BeB⁸⁺ at a bond length of 10, lowest δ state: a lower bound from the local energy, built term by term

An electron moves around two fixed nuclei on the z axis: A, of charge 5, at z = −5, and B, of charge 4, at z = 5. The boron nucleus is A, not B. The electron's distances are a from A and b from B. E is the lowest level with angular momentum 2 about the z axis. In atomic units, without the constant Coulomb energy between A and B,
  H = −∇²/2 + V, with V = −5/a − 4/b.
A large variational calculation gives E ≈ −1.78486 (computed), and the continuum for this symmetry starts at 0. The task is to prove a lower bound without a basis set.

The configurations are |a − b| ≤ 10 ≤ a + b. Let c = (a² + b² − 100)/(2ab), the cosine of the angle between the directions to A and B. The lowest state is unique and has no nodes beyond those that its symmetry forces, so it is χ times a function of a and b, where χ = (x + iy)². As ∇²χ = 0, ∇²(χf) = χΔf, where Δf = ∇²f + 2∇χ·∇f/χ. Then
  |∇a|² = 1, |∇b|² = 1, ∇a·∇b = c, Δa = 6/a, Δb = 6/b.

The local energy of φ = χ exp(−S) is
  W = Hφ/φ = V + ΔS/2 − |∇S|²/2.
For any state ψ of this form, integration by parts gives ⟨ψ|H − W|ψ⟩ = ∫|∇ψ − ψ∇φ/φ|²/2 ≥ 0, so E ≥ inf W (Barta's inequality). Here S must be finite inside the region. It may have cusps, but no kink across a surface, which would add a delta function to W. W is concave in the coefficients of S, so optimizing them is a convex problem with one constraint for each configuration, and only a few constraints are active. Adding a multiple of f to S changes W at the rate Δf/2 − ∇S·∇f. It can raise the best bound by at most its coefficient times the sum of these rates, weighted by the active constraints' Lagrange multipliers. Limits are for ε → 0⁺. Where W diverges, the constraint is that its leading coefficient is not negative, and the rates are those of that coefficient. The rates use the printed coefficients. Multipliers and optimized values are only computed. The multipliers add up to 1, apart from those where W diverges, and negligible ones are left out. “Proved” means that W ≥ the bound, with its denominators cleared, was verified rigorously for all configurations by Bernstein subdivision. Proved bounds are rounded down, and the gaps and their percentages come from the bounds and E as printed.

Start with S = αa + βb, for which
  W = (3α − 5)/a + (3β − 4)/b − α²/2 − β²/2 − αβc.
With β = 1.34 and α = 1.7, E ≥ −4.7 is proved, which leaves a gap of 2.9 to the computed E.
At the optimum, the active constraints are:
  (1) a = 12, b = 2 (on the axis, on the side of B): W = −α²/2 − αβ − β²/2 + α/4 + 3β/2 − 29/12, multiplier 1
  (2) a = ε, b = 10 + ε (at A): εW → 3α − 5, multiplier 0.92
  (3) a = 10 + ε, b = ε (at B): εW → 3β − 4, multiplier 0.5
Constraint (1) lies on a = 10 + b, where
  W = (3β − 4)/b − (α + β)²/2 + (3α − 5)/(10 + b).

Each new term comes from a scan of simple ones, with constants sized from the variational wave function. Every candidate in turn is added, with all the coefficients roughly optimized, and one is picked by how much of the gap it closes, with a penalty for a long Δf. The other candidates shown are sampled afterwards, favouring those that gain, but leaving out any that beat it or nearly tie. Pairs of the candidates shown are tried too, though some may be skipped. A pair is kept only if it looks clearly better than those tried that include the term picked and have no tiny coefficient. The search also tries dropping a term that it added earlier, or changing any constant in it. These tries are reported only when they are adopted.

Round 1. About 25 candidates are tried for a term γf, including these:
  f = ln(12 + a − b), Δf = 6/(a(12 + a − b)) − 6/(b(12 + a − b)) + 2(c − 1)/(12 + a − b)².
  f = ln(15 + a − b), Δf = 6/(a(15 + a − b)) − 6/(b(15 + a − b)) + 2(c − 1)/(15 + a − b)².
  f = ab, Δf = 6a/b + 6b/a + 2c. It makes ε²W → −2γ² at a = 1/ε + 10, b = 1/ε, so γ = 0.
  f = ln(200 + (a − b)²), Δf = 12(a − b)/(a(200 + (a − b)²)) − 12(a − b)/(b(200 + (a − b)²)) + 4(1 − c)/(200 + (a − b)²) + 8(a − b)²(c − 1)/(200 + (a − b)²)².
  f = (a − b)²/(50 + (a − b)²), Δf = 100(5000 − 650a² + 1300ab − 650b² − 3a⁴ + 12a³b − 18a²b² + 12ab³ − 3b⁴)/(ab(50 + a² − 2ab + b²)³).
With all the coefficients optimized again:
  f | rates at (1), (2), (3) | weighted sum | best γ | bound
  ln(12 + a − b) | −0.057, 1.5, −0.14 | 1.3 | 4.8 | −2.12
  ln(15 + a − b) | −0.05, 0.6, −0.12 | 0.44 | 11 | −1.99
  ln(200 + (a − b)²) | −0.083, −0.2, −0.2 | −0.37 | −9.9 | −1.81
  (a − b)²/(50 + (a − b)²) | −0.056, −0.13, −0.13 | −0.24 | −9.8 | −2.51
Keep ln(200 + (a − b)²), so that S = αa + βb + γ ln(200 + (a − b)²).
With γ = −10, β = 0.69 and α = 1.04, E ≥ −1.815 is proved, which leaves a gap of 0.030.
At the optimum, the active constraints are:
  (1) a = 1.79, b = 10.1 (on the side of A): multiplier 0.991
  (2) a = 11, b = 1 (on the axis, on the side of B): W = −α²/2 − αβ − β²/2 + 3α/11 + 3β − 2γ/11 − 49/11, multiplier 0.009

Round 2. About 20 candidates are tried for a term δf, including these:
  f = ab/(a + b), Δf = −2(100ab − 3a⁴ − 3a³b − 3ab³ − 3b⁴)/(ab(a + b)³).
  f = ln(15 + a − b).
  f = (a − b)²/(50 + (a − b)²).
  f = (a − b)⁵, Δf = 30(a − b)⁴/a − 30(a − b)⁴/b + 40(1 − c)(a − b)³.
  f = ln(5 + a + b), Δf = 6/(a(5 + a + b)) + 6/(b(5 + a + b)) − 2(1 + c)/(5 + a + b)².
  f = (a − b)³, Δf = −18a²/b + 66a + 18b²/a − 66b − 12ac + 12bc.
  f = ab. It makes ε²W → −2δ² at a = 1/ε + 10, b = 1/ε, so δ = 0.
With all the coefficients optimized again:
  f | rates at (1), (2) | weighted sum | best δ | bound
  ab/(a + b) | −0.054, 1.0 | −0.045 | −0.13 | −1.8094
  ln(15 + a − b) | −0.016, −0.11 | −0.017 | −0.72 | −1.8040
  (a − b)²/(50 + (a − b)²) | −0.0093, −0.12 | −0.010 | −2.0 | −1.7944
  (a − b)⁵ | −9300, −140000 | −10000 | −0.0000012 | −1.8030
  ln(5 + a + b) | −0.0044, −0.018 | −0.0045 | −1.2 | −1.8093
  (a − b)³ | −38, −820 | −45 | −0.00037 | −1.7997
Keep (a − b)²/(50 + (a − b)²), so that S = αa + βb + γ ln(200 + (a − b)²) + δ(a − b)²/(50 + (a − b)²).
With δ = −2, γ = −8.5, β = 0.694 and α = 1.021, E ≥ −1.7946 is proved, which leaves a gap of 0.0097.
At the optimum, the active constraints are:
  (1) a = 2.13, b = 9.77 (on the side of A): multiplier 0.849
  (2) a = 0.95, b = 10.95 (on the axis, on the side of A): multiplier 0.15
  (3) a = 11, b = 1 (on the axis, on the side of B): multiplier 0.001
Constraint (2) lies on a = b − 10, where
  W = (45β + 3γ + 2δ − 60)/(15b) − (α + β)²/2 + (45α − 3γ − 2δ − 75)/(15(b − 10)).

Round 3. About 18 candidates are tried for a term ηf, including these:
  f = ln(300 + a² + b²), Δf = 20(440 + a² + b²)/(300 + a² + b²)².
  f = 1/(a² + b²), Δf = −4(200 + 3a² + 3b²)/(a² + b²)³.
  f = ln(100 + a² + b²), Δf = 20(160 + a² + b²)/(100 + a² + b²)².
  f = ln(5 + a + b).
  f = ln(10 + a + b), Δf = 5(2 + a + b)/(ab(10 + a + b)).
  f = b²/(30 + b), Δf = 14/(30 + b) − 10b/(30 + b)² + 2b²/(30 + b)³.
With all the coefficients optimized again:
  f | rates at (1), (2), (3) | weighted sum | best η | bound
  ln(300 + a² + b²) | 0.013, −0.065, −0.066 | 0.0012 | 1.8 | −1.7925
  1/(a² + b²) | −0.00018, 0.0022, 0.0021 | 0.00018 | 10 | −1.7935
  ln(100 + a² + b²) | 0.0238, −0.127, −0.128 | 0.0010 | 0.43 | −1.7941
  ln(5 + a + b) | −0.0034, −0.0069, −0.016 | −0.0039 | −1.2 | −1.7895
  ln(10 + a + b) | −0.0020, −0.0041, −0.011 | −0.0023 | −1.9 | −1.7898
  b²/(30 + b) | 0.12, −0.65, 0.11 | 0.0045 | 0.18 | −1.7938
Keep ln(5 + a + b), so that S = αa + βb + γ ln(200 + (a − b)²) + δ(a − b)²/(50 + (a − b)²) + η ln(5 + a + b).
With η = −1.23, δ = −2, γ = −8.5, β = 0.769 and α = 1.0932, E ≥ −1.7897 is proved, which leaves a gap of 0.0048.
At the optimum, the active constraints are:
  (1) a = 2.41, b = 10.05 (on the side of A): multiplier 0.81
  (2) a = 1.2, b = 11.2 (on the axis, on the side of A): multiplier 0.11
  (3) a = 1.2, b = 8.8 (between A and B, on the side of A): multiplier 0.08
  (4) a = ε, b = 10 + ε (at A): εW → 3α − γ/5 − 2δ/15 + η/5 − 5, multiplier 0.061
  (5) a = 10 + ε, b = ε (at B): εW → 3β − γ/5 − 2δ/15 + η/5 − 4, multiplier 0.0011

Round 4. About 13 candidates are tried for a term ζf, including these:
  f = (a − b)⁵.
  f = ab/(a + b).
  f = a²/(2 + a), Δf = 14/(2 + a) − 10a/(2 + a)² + 2a²/(2 + a)³.
  f = ln(12 + a − b).
With all the coefficients optimized again:
  f | rates at (1), (2), (3), (4), (5) | weighted sum | best ζ | bound
  (a − b)⁵ | −15000, 110000, −35000, 150000, −150000 | 6100 | 0.00000073 | −1.7862
  ab/(a + b) | −0.325, 0.570, 0.634, 3, 3 | 0.036 | no gain (meaning under about 1% of what is left to gain)
  a²/(2 + a) | −0.29, 0.60, 0.68, 0, 0 | −0.11 | no gain
  ln(12 + a − b) | −0.14, 1.1, −0.33, 1.5, −0.14 | 0.073 | 0.079 | −1.7866
Keep (a − b)⁵, so that S = αa + βb + γ ln(200 + (a − b)²) + δ(a − b)²/(50 + (a − b)²) + η ln(5 + a + b) + ζ(a − b)⁵.
With ζ = 0.0000007, η = −1.23, δ = −3, γ = −7.9, β = 0.80436 and α = 1.0554, E ≥ −1.78629 is proved, which leaves a gap of 0.0014.

So far, S = 1.0554a + 0.80436b − 7.9 ln(200 + (a − b)²) − 3(a − b)²/(50 + (a − b)²) − 1.23 ln(5 + a + b) + 0.0000007(a − b)⁵
gives E ≥ −1.78629. The gap is 0.049% of the first one, and 0.080% of the binding energy. Optimized, all the terms give −1.78622, and leaving out one that was added earlier would give:
  without ln(200 + (a − b)²): −2.31
  without (a − b)²/(50 + (a − b)²): −1.7981
  without ln(5 + a + b): −1.7912

The search went further. Those steps are left out, as each gained little or was not proved, but they did lead to a better bound. The best one proved is E ≥ −1.78617, which leaves a gap of 0.0013, and comes from
  S = 1.053a + 0.8067b − 7.8 ln(200 + (a − b)²) − 3.1(a − b)²/(50 + (a − b)²) − 1.23 ln(5 + a + b) + 0.00000088(a − b)⁵ − 0.003 ln(10.5 + a − b).